Choosing N-representability conditions beyond P, Q and G: 7 electrons in 7 orbitals of NC···H···NH₂ with H1 1.76 Å from C and 1.05 Å from N4

The reacting complex NC···H···NH₂, with H1 1.76 Å from C and 1.05 Å from N4, in a straight line. Its heavy atoms lie in the xy plane. Bond lengths in Å: C–N3 1.14. We keep 7 electrons in 7 localized ROHF/cc-pVDZ orbitals of the doublet, and freeze the other 16. Filled in the mean field: 1 = sp(C), 2 = π(C–N3), 3 = πz(C–N3). Half filled: 4 = p(N4). Empty: 5 = πz*(C–N3), 6 = π*(C–N3), 7 = σ*(H1–N4).

H = Σ h_pq E_pq + ½ Σ (pq|rs)(E_pq E_rs − δ_qr E_ps), where E_pq = a_p†a_q + b_p†b_q, and a and b annihilate up and down electrons. Our bounds are for this finite model, defined by these rounded integrals, with h_pq = h_qp, (pq|rs) = (qp|rs) = (rs|pq) and all others zero. Repulsion integrals under 6 were replaced by their mean field. All energies are in millihartree.
h11 = −2727, h22 = −2719, h33 = −2719, h44 = −1828, h55 = −2413, h66 = −2413, h77 = −1574, h12 = −3, h14 = 166, h17 = 242, h24 = 18, h26 = −83, h35 = −83, h47 = −153
(11|11) = 573, (11|22) = 367, (11|33) = 367, (11|44) = 257, (11|55) = 427, (11|66) = 427, (11|77) = 418, (22|22) = 526, (22|33) = 483, (22|44) = 161, (22|55) = 484, (22|66) = 522, (22|77) = 239, (33|33) = 527, (33|44) = 161, (33|55) = 522, (33|66) = 485, (33|77) = 238, (44|44) = 673, (44|55) = 174, (44|66) = 174, (44|77) = 465, (55|55) = 556, (55|66) = 512, (55|77) = 270, (66|66) = 556, (66|77) = 270, (77|77) = 649
(12|12) = 23, (13|13) = 23, (14|14) = 30, (15|15) = 49, (16|16) = 49, (17|17) = 67, (23|23) = 22, (25|25) = 15, (26|26) = 147, (35|35) = 147, (36|36) = 15, (47|47) = 31, (56|56) = 22, (57|57) = 8, (67|67) = 8
(11|14) = −64, (11|17) = −68, (11|26) = 107, (11|35) = 107, (11|47) = 40, (22|14) = −45, (22|17) = −60, (22|24) = −11, (22|26) = −45, (22|35) = −40, (22|47) = 25, (33|14) = −46, (33|17) = −61, (33|24) = −10, (33|26) = −40, (33|35) = −46, (33|47) = 25, (44|14) = 80, (44|17) = 47, (44|24) = 13, (44|26) = 27, (44|35) = 27, (44|46) = −7, (44|47) = −45, (55|14) = −55, (55|17) = −76, (55|24) = −9, (55|26) = −18, (55|35) = −18, (55|47) = 31, (66|14) = −55, (66|17) = −76, (66|24) = −10, (66|26) = −18, (66|35) = −18, (66|47) = 31, (77|14) = 18, (77|17) = 69, (77|24) = 7, (77|26) = 59, (77|35) = 59, (77|47) = 12
(12|16) = 32, (12|27) = −8, (12|46) = −7, (12|67) = −12, (13|15) = 32, (13|37) = −8, (13|45) = −7, (13|57) = −12, (14|17) = 30, (14|26) = −16, (14|35) = −16, (14|47) = −12, (15|34) = −6, (15|37) = −11, (15|45) = −10, (15|57) = −18, (16|24) = −6, (16|27) = −11, (16|46) = −10, (16|67) = −18, (17|26) = −26, (17|35) = −26, (23|56) = 19, (25|36) = 15, (26|35) = 118, (26|47) = 9, (35|47) = 9

How cheaply can we bound the energy E of the lowest doublet to within 0.7? The variational 2-RDM (two-electron reduced density matrix) lower bound, or bootstrap, is a semidefinite program. Its unknowns are the one- and two-body moments (expectation values), and it minimizes ⟨H⟩ under conditions that the true state meets. The moments that it finds, the minimizer, need not be those of any state. They can be taken real, and averaged over spin rotations and the changes of orbitals' signs that leave H unchanged. For an open shell, averaging over rotations makes the program smaller but the bound weaker. We start with the sum rules ⟨N⟩ = 7, ⟨E_pq N⟩ = 7⟨E_pq⟩ and ⟨S²⟩ = ¾, and with ⟨O†O⟩ ≥ 0 for every O that removes two electrons (the P condition), adds two (Q) or moves one (G). At each step we try further conditions, going on to larger ones, up to a limit, if none gains much. We shortlist them by their results, and from that list keep the cheapest that meets the target, or else the cheapest that gains at least nine tenths as much as the best.

For orbital 1, say, α1 = a1†a1, β1 = b1†b1, α1′ = 1 − α1, n1 = E11, m1 = 2 − n1, q1 = n1 − 1, S1 is its spin, and z1, s1 and d1 project on zero, single and double occupation. A configuration lists the number of electrons in each orbital. The upper bound comes from a trial state, here the lowest doublet eigenvector, at −10754.18. Its main configurations, with their weights rounded down, are 2221000 93.3%, 2111110 2.1%, 2201200 1.5%, 2021020 1.5%, 1222000 0.21%, 0221002 0.13%. Numbers are computed in floating point unless they are called proved. Proved bounds are rounded outwards. Unproved energies and gains can be off by 1 in their last digit, as we round them so that they add up. Working uses the printed numbers, an expectation value given without working uses the unrounded moments, and a 0 may be a small number rounded.

Step 1. P, Q and G give −10767.74, which leaves a gap of 13.56. We show a few of the moments, rounded, in units of 10⁻⁴. We mostly pick ones that differ a lot from the trial state's, or that a test below depends on.
moment | meaning | trial state | minimizer
q4 | excess electrons in p(N4) | 48 | 439
s4 | p(N4) singly occupied | 9947 | 9551
q4n7 | excess electrons in p(N4) times electrons in σ*(H1–N4) | 7 | −123
S2·S4 | spin correlation of π(C–N3) and p(N4) | 0 | 49
S3·S4 | spin correlation of πz(C–N3) and p(N4) | 0 | 92
E71² | a pair from sp(C) to σ*(H1–N4) | −768 | −1335
E62E53 | electrons from π(C–N3) to π*(C–N3) and from πz(C–N3) to πz*(C–N3) | −2769 | −3197
Against the trial state, the minimizer changes the terms of H that move no electrons by +21.3. Among the others, it saves most on moving two electrons from π(C–N3) and πz(C–N3) to πz*(C–N3) and π*(C–N3) (−10.2), then a pair from sp(C) to σ*(H1–N4) (−3.8), then a pair from sp(C) to πz*(C–N3) (−3.7).

Erdahl's T1 condition is ⟨O†O + OO†⟩ ≥ 0 for any sum O of products of three annihilators. The three-body terms cancel. T2 is like T1, but for products of a creator followed by two annihilators. The negative eigenvalues of the whole T1 matrix, over spin orbitals, add up to −3968 in those units, with most weight on products of the orbitals 156 (10%), 147 (8%), 126 (7%) and 235 (7%). Those of T2 add up to −14555, led by 1†23 (3%), 3†16 (3%), 2†15 (3%) and 5†35 (3%).

To find the numbered tests, we scan thousands of simple inequalities at the minimizer, and pick a few that it breaks, favouring short ones with a large estimated gain. For contrast, we sometimes add one that it meets.

(1) X = α4 + β4 + α7 − 1 takes integer values, so X(X − 1) ≥ 0.
⟨½X(X − 1)⟩ = ⟨1 − α4 − β4 − α7 + α4β4 + α4α7 + β4α7⟩ = 10000 − 5219 − 5219 − 95 + 444 + 1 + 32 = −56, which is impossible. The trial state gives 6.1.

(2) While p(N4) holds one electron, the other orbitals have spin 0 or 1, to make ½ in all. Then S4·S = ½(S² + S4² − (S − S4)²) is ¾ or −¼. So S4·S ≤ ¾ s4.
⟨S4·S⟩ = ⟨¾ s4 + S1·S4 + S2·S4 + S3·S4 + S4·S5 + S4·S6 + S4·S7⟩ = ¾(9551) + (−13) + 49 + 92 + 22 + 24 + (−46) ≈ 7291
⟨¾ s4 − S4·S⟩ = ¾(9551) − 7291 ≈ −128, which is impossible. The trial state gives 5.9.

(3) An orbital that is empty or doubly occupied acts as a spin ½ (Anderson's pseudospin), which adding a pair flips. W = ¼[(n1 − 1)(n3 − 1) + (E13² + E31²)] is a product of the pseudospins of sp(C) and πz(C–N3). It is ¼ or −¾ if neither is singly occupied, and otherwise 0. So W ≤ ¼(1 − s3).
⟨¼(1 − s3) − W⟩ = ⟨¼ m1 + ½ z3 − ¼ m1m3 − ½ E31²⟩ = ¼(466) + ½(219) − ¼(451) − ½(149) ≈ 39, so it holds. The trial state gives 74.

(4) X = q4 + n7, the electrons in p(N4) and σ*(H1–N4) less 1, takes integer values, so X² ≥ X.
⟨X⟩ = ⟨q4 + n7⟩ = 439 + 190 = 629
⟨X²⟩ = ⟨1 + n7 − s4 + 2 d7 + 2 q4n7⟩ = 10000 + 190 − 9551 + 2(61) + 2(−123) = 515
⟨½X(X − 1)⟩ = ½(515) − ½(629) = −57, which is impossible. The trial state gives 24.9. Mixing in 57/81.9 ≈ 70% of the trial state would repair it, so alone it can close at most that much of the gap.

T2′ extends T2 by letting each of its two squares add its own single annihilators, on any of the same orbitals, to O. Braces limit O to some orbitals. Three sets in braces give the orbitals for each of O's three factors. Doublet or quartet limits O to that spin. We can ask that a few orbitals have a positive reduced density matrix, with only the electron numbers and spins that the other orbitals can complete. Its higher moments are new unknowns, shared with any other condition on those orbitals.
A condition's cost is its number of Lagrange multipliers: one for an equation or inequality, and r(r + 1)/2 for each spin block with r rows, which makes 3724 for P, Q and G. Its least eigenvalue is that of its matrix at the current minimizer, in the moments' units, with a row for each distinct product of operators. Its gain is the rise in the bound when we add it and solve again. A density matrix has a row for each allowed state. Higher moments are chosen to make the least eigenvalue as large as possible, even where kept conditions share them.
To search for good orbitals for a type of condition, we estimate the gains of many choices, solve with up to three of the most promising, and list the best. Other candidates may just take the orbitals of a numbered test. In all we solve with 17 conditions, and list 11.
condition | cost | least eigenvalue | gain
(1) alone | 1 | – | 1.14
(2) alone | 1 | – | 0.38
(4) alone | 1 | – | 0.59
(2) for every choice of orbitals | 7 | – | 0.38
density matrix of {1,3} | 15 | 9.8 | 0.00
density matrix of {4,7} | 15 | −14 | 1.15
doublet T1 on {1,4}{1,3,7}{1,4,5} | 231 | −91 | 3.19
doublet T2 on {2,5,6}†{5,6}{2,3,6} | 561 | −77 | 1.59
T2′ on {1,4,7} | 606 | −32 | 1.17
T1 on {1,2,4}{4,6,7}{1,2,4,6} | 616 | −113 | 4.75
T1 on {1,2,4,6,7} | 875 | −119 | 5.09
We keep T1 on {1,2,4}{4,6,7}{1,2,4,6}, and the gap falls to 8.81.

Step 2.
moment | meaning | trial state | minimizer
d5 | πz*(C–N3) doubly occupied | 187 | 241
q4 | excess electrons in p(N4) | 48 | 224
S3·S4 | spin correlation of πz(C–N3) and p(N4) | 0 | 104
S5·S6 | spin correlation of πz*(C–N3) and π*(C–N3) | −68 | −89
E62E53 | electrons from π(C–N3) to π*(C–N3) and from πz(C–N3) to πz*(C–N3) | −2769 | −3152

The negative eigenvalues of T1 add up to −1793, led by 156 (15%), 135 (10%), 345 (7%) and 335 (6%). Those of T2 add up to −8733, led by 2†15 (4%), 5†35 (4%), 1†23 (4%) and 3†15 (3%).

(5) The spin of πz*(C–N3) can't pair fully with πz(C–N3) and π*(C–N3) at once. They have spin j ≤ 1, and its product with a spin ½ is at least −(j + 1)/2. So S5·(S3 + S6) ≥ −s5.
⟨s5 + S3·S5 + S5·S6⟩ = 206 + (−155) + (−89) = −38, which is impossible. The trial state gives 25.5. So alone it can close at most 38/63.5 ≈ 60% of the gap.

(6) W = 3 S3·S5 − 5 S2·S5 vanishes unless πz*(C–N3) has an unpaired electron. If only orbital 3 has one too, W ≥ −9/4, and if only 2 has, W ≥ −5/4. If both have, W is −½ in the quartet and −3 or 4 in the doublets. So W ≥ −3 s5.
⟨3 s5 + 3 S3·S5 − 5 S2·S5⟩ = 3(206) + 3(−155) − 5(75) = −222, which is impossible. The trial state gives 55. So alone it can close at most 222/277 ≈ 80% of the gap.

We solve with 17 conditions, and list 9.
condition | cost | least eigenvalue | gain
(6) alone | 1 | – | 0.29
(5) alone | 1 | – | 0.09
density matrix of {3,5,6} | 105 | −2.7 | 0.43
density matrix of {2,3,5} | 105 | −3.3 | 0.32
doublet T2 on {5,6}†{2,3}{5,6} | 136 | −49 | 0.64
T2′ on {1,3,5} | 606 | −46 | 0.54
T1 on {3,5,6}{1,2,3,5}{1,2,3,6} | 796 | −66 | 1.71
doublet T1 on {1,2,3,5,6} | 820 | −66 | 1.71
T1 on {1,2,3,5,6} | 875 | −66 | 1.72
We keep T1 on {3,5,6}{1,2,3,5}{1,2,3,6}, and the gap falls to 7.10.

Step 3.
moment | meaning | trial state | minimizer
q4 | excess electrons in p(N4) | 48 | 163
m1n5 | holes in sp(C) times electrons in πz*(C–N3) | 79 | 243
m1n6 | holes in sp(C) times electrons in π*(C–N3) | 79 | 202
S3·S4 | spin correlation of πz(C–N3) and p(N4) | 0 | 87
E62E53 | electrons from π(C–N3) to π*(C–N3) and from πz(C–N3) to πz*(C–N3) | −2769 | −3114

The negative eigenvalues of T1 add up to −906, led by 156 (16%), 345 (10%), 147 (9%) and 135 (5%). Those of T2 add up to −4363, led by 5†35 (4%), 1†15 (3%), 6†26 (3%) and 2†15 (3%).

(7) X = α1′ + α2′ + α3′ − α5 − α6 takes integer values, so X(X − 1) ≥ 0.
⟨½X(X − 1)⟩ = ⟨α5 + α6 + α1′α2′ + α1′α3′ − α1′α5 − α1′α6 + α2′α3′ − α2′α5 − α2′α6 − α3′α5 − α3′α6 + α5α6⟩ = 337 + 335 + 31 + 37 − 56 − 47 + 40 − 56 − 305 − 308 − 59 + 39 = −12, which is impossible. The trial state gives 0.8.

We solve with 25 conditions, and list 11.
condition | cost | least eigenvalue | gain
(7) alone | 1 | – | 0.26
doublet T1 on {1,7}{2,6}{3,5} | 136 | −23 | 0.58
T1 on {1,3}{5,7}{3,4,5} | 246 | −59 | 0.54
T2′ on {2,3,5} | 606 | −14 | 0.05
doublet T2 on {1,4,7}†{1,5}{1,3,4,5} | 666 | −42 | 0.39
T1 on {1,3,4,5,7} | 875 | −63 | 0.97
T1 on {1,2,3,5,6} | 875 | −2.9 | 0.01
T2′ on {1,3,4,5,7}†{1,3,5}{1,3,5} | 1660 | −60 | 0.76
T1 on {1,2,3,5,6,7} | 2695 | −23 | 1.21
quartet T2 on {1,2,3,4,5,6}†{1,3,5,6,7}{2,3,5,6,7} | 4095 | −29 | 1.40
all of T1 | 6958 | −66 | 2.76
The last addition has cut the gain of T1 on {1,2,3,5,6} from 1.72 to 0.01. We keep all of T1, and the gap falls to 4.34.

Step 4. The unit is now 10⁻⁵.
moment | meaning | trial state | minimizer
m1 | holes in sp(C) | 1660 | 2333
q4 | excess electrons in p(N4) | 481 | 1271
s4 | p(N4) singly occupied | 99470 | 98712
E61² | a pair from sp(C) to π*(C–N3) | −6514 | −8996
E62E53 | electrons from π(C–N3) to π*(C–N3) and from πz(C–N3) to πz*(C–N3) | −27691 | −30076
Against the trial state, the minimizer changes the terms of H that move no electrons by +7.6. Among the others, it saves most on moving two electrons from π(C–N3) and πz(C–N3) to πz*(C–N3) and π*(C–N3) (−5.5).

The whole T1 matrix has hardly any negative part. The negative eigenvalues of T2 add up to −10594, led by 6†26 (6%), 5†35 (5%), 1†15 (5%) and 1†16 (5%).

(8) The spin of πz(C–N3) can couple to π*(C–N3) only while that holds one electron, and S3·S6 is −¾ in a singlet and ¼ in a triplet. So S3·S6 ≤ ¼ s6.
⟨¼ s6 − S3·S6⟩ = ¼(2593) − 606 ≈ 42, so it holds. The trial state gives 131.

We solve with 12 conditions, and list 6.
condition | cost | least eigenvalue | gain
T2′ on {1,4,7} | 606 | −16 | 0.01
doublet T2 on {1,4,7}†{2,6}{1,4,7} | 666 | −140 | 0.08
T1 on {1,2,3,4,5} | 875 | 38 | 0.00
quartet T2 on {1,2,3,4,5,6}†{1,3,5,6,7}{2,3,5,6,7} | 4095 | −140 | 0.38
T2 on {1,2,3,5,6,7}†{1,2,3,5,6}{1,2,3,5,6} | 13155 | −179 | 0.69
T2′ on {1,2,3,4,5,6} | 30201 | −409 | 2.13
We keep T2′ on {1,2,3,4,5,6}, and the gap falls to 2.21.

Step 5. The unit is now 10⁻⁴.
moment | meaning | trial state | minimizer
q4 | excess electrons in p(N4) | 48 | 88
s4 | p(N4) singly occupied | 9947 | 9903
S4·S7 | spin correlation of p(N4) and σ*(H1–N4) | −7 | −25
E74 | an electron from p(N4) to σ*(H1–N4) | 68 | 98
E62E53 | electrons from π(C–N3) to π*(C–N3) and from πz(C–N3) to πz*(C–N3) | −2769 | −2847

The negative eigenvalues of T2 add up to −213, led by 7†17 (9%), 7†47 (7%), 5†35 (7%) and 6†26 (6%).

condition | cost | least eigenvalue | gain
quartet T2 | 10878 | −6.8 | 0.19
T2 on {1,2,3,5,6,7}†{1,2,3,5,6}{1,2,3,5,6} | 13155 | −0.55 | 0.00
doublet T2 on {1,2,3,5,6,7}†{1,2,3,5,6}{1,2,3,4,5,6,7} | 36585 | −8.6 | 0.39
We keep doublet T2 on {1,2,3,5,6,7}†{1,2,3,5,6}{1,2,3,4,5,6,7}, and the gap falls to 1.82.

We stop here, as the conditions have grown too costly.

These five additions cost 75156, and fall short of the target. Leaving out each addition in turn would lose 0.00, 0.00, 0.17, 0.46 and 0.39. For comparison, P, Q and G would leave 4.34 with all of T1 at a cost of 6958, or 0.97 with all of T2′ at a cost of 74781.

For the member of the multiplet with Sz = S, which S₊ annihilates, instead of the average over rotations, P, Q and G alone would cost 10675 and leave an energy gap of 8.42.

For the conditions that we kept, the Lagrange multipliers write H as a constant plus terms with nonnegative expectation values (a sum-of-squares certificate, too long to print). Rounding them and the trial state, checking in exact arithmetic and rounding the result outwards proves −10756.00 ≤ E ≤ −10754.17.
Evaluating the certificate in the trial state shows where the remaining gap is, rounded so as to add up: 0.11 in P, 0.68 in G, 0.20 in all of T1, 0.33 in T2′ on {1,2,3,4,5,6} and 0.50 in doublet T2 on {1,2,3,5,6,7}†{1,2,3,5,6}{1,2,3,4,5,6,7}. The other conditions have under 0.01 each.